Bound states of a waveguide link with two leads

· ← A · · · ↑
· · B · · C D
· E F G H I ·
J K L · M · ·
· N · · · · ·

The lettered columns are 3, 4, 5, 3, 3, 5 and 4 wide, and the rows, from the top, 4, 3, 4, 3 and 5 high. Each arrow continues its row or column to infinity. With hard walls, bound the eigenvalues λₙ of −∇² below the continuum.

Bounds are rounded outwards (lower ones down, upper ones up). Gaps and binding energies come from the printed numbers.

The leads are 4 wide, so the continuum's edge is π²/16 = 0.6168503. Cutting off the leads and separating these pieces, with Neumann conditions on all sides that aren't entirely wall, can only lower any level that lies below the edge:

piece | size | hard on | levels/π²
A | 5×4 | right, top | (1/10)² + (1/8)² = 41/1600; too high: (3/10)² + (1/8)² = 169/1600
BFL | 5×10 | bottom | 0 + (1/20)² = 1/400; 0 + (3/20)² = 9/400; (1/5)² + (1/20)² = 17/400; too high: 0 + (1/4)² = 1/16
CI | 5×7 | bottom, top | 0 + (1/7)² = 1/49; (1/5)² + (1/7)² = 74/1225; too high: 0 + (2/7)² = 4/49
D | 4×3 | right, bottom | (1/8)² + (1/6)² = 25/576; too high: (3/8)² + (1/6)² = 97/576
EK | 4×7 | top | 0 + (1/14)² = 1/196; 0 + (3/14)² = 9/196; too high: (1/4)² + (1/14)² = 53/784
G | 3×4 | bottom, top | too high: 0 + (1/4)² = 1/16
HM | 3×7 | bottom, top | 0 + (1/7)² = 1/49; too high: 0 + (2/7)² = 4/49
J | 3×3 | left, bottom, top | too high: (1/6)² + (1/3)² = 5/36
N | 4×5 | left, right, bottom | too high: (1/4)² + (1/10)² = 29/400

With ten values below 1/16, at most ten levels lie there. Hard walls around AB (5×7, with 74/1225), CI (5×7, with 74/1225) and EFKL (9×7, with 130/3969) prove at least three.

Cut each lead off. A hard wall at the cut raises the levels. A Robin wall with the coefficient κ = √(t − ε), where t is that lead's threshold, can only lower any level that lies below the energy ε. With ε at the edge, finite elements (Lehmann–Goerisch from below, Ritz from above) bracket the count:

lead kept, in widths | Robin levels ≥ | hard levels ≤ | count | time
0 | 0.2459, 0.3971, 0.4603, 0.4861, 0.6326 | 0.2471, 0.4362, 0.4678, 0.5625, 0.6504 | 4 | 0.5 s
1/2 | 0.2466, 0.4204, 0.4640, 0.5033, 0.6346 | 0.2468, 0.4260, 0.4653, 0.5207, 0.6472 | 4 | 0.6 s
3/2 | 0.2466, 0.4231, 0.4646, 0.5100, 0.6281 | 0.2467, 0.4234, 0.4648, 0.5114, 0.6432 | 4 | 0.7 s

Putting ε at each level gives the lower bounds below, and trial tails that decay at the rate κ give the upper ones. Binding is the edge minus the upper bound.

n | κ | lower | upper | binding/edge | gap/binding
1 | 0.6083 | 0.246660 | 0.246664 | 60.0% | 0.0011%
2 | 0.4399 | 0.423235 | 0.423264 | 31.4% | 0.015%
3 | 0.39 | 0.464658 | 0.464694 | 24.7% | 0.024%
4 | 0.3258 | 0.510651 | 0.510662 | 17.2% | 0.010%

So exactly four levels lie below the edge. The maps give the trial probabilities in percent (uncertified), with the sign of ψ, or ± where both signs matter.

n = 1, with under 1% in the leads:
 ·  ·  1  ·  ·  ·  ·
 ·  ·  6  ·  · <1 <1
 · 16 48  1 <1 <1  ·
<1 12 15  · <1  ·  ·
 ·  1  ·  ·  ·  ·  ·

n = 2, with 2% in the leads:
  ·   · +19   ·   ·   ·   ·
  ·   · +25   ·   ·  <1  <1
  ·  −9 ±16  +2  +1  <1   ·
 −1 −19  −3   ·  <1   ·   ·
  ·  −3   ·   ·   ·   ·   ·

n = 3, with under 1% in the leads:
  ·   ·  −2   ·   ·   ·   ·
  ·   ·  −1   ·   · +22  +1
  ·  <1  <1  +2 +16 +55   ·
 <1  <1  <1   ·  +1   ·   ·
  ·  <1   ·   ·   ·   ·   ·

n = 4, with 7% in the leads:
  ·   · +34   ·   ·   ·   ·
  ·   ·  +9   ·   ·  +1  <1
  ·  +4 −17  −3  <1  +2   ·
 +1 +15  ±3   ·  <1   ·   ·
  ·  +4   ·   ·   ·   ·   ·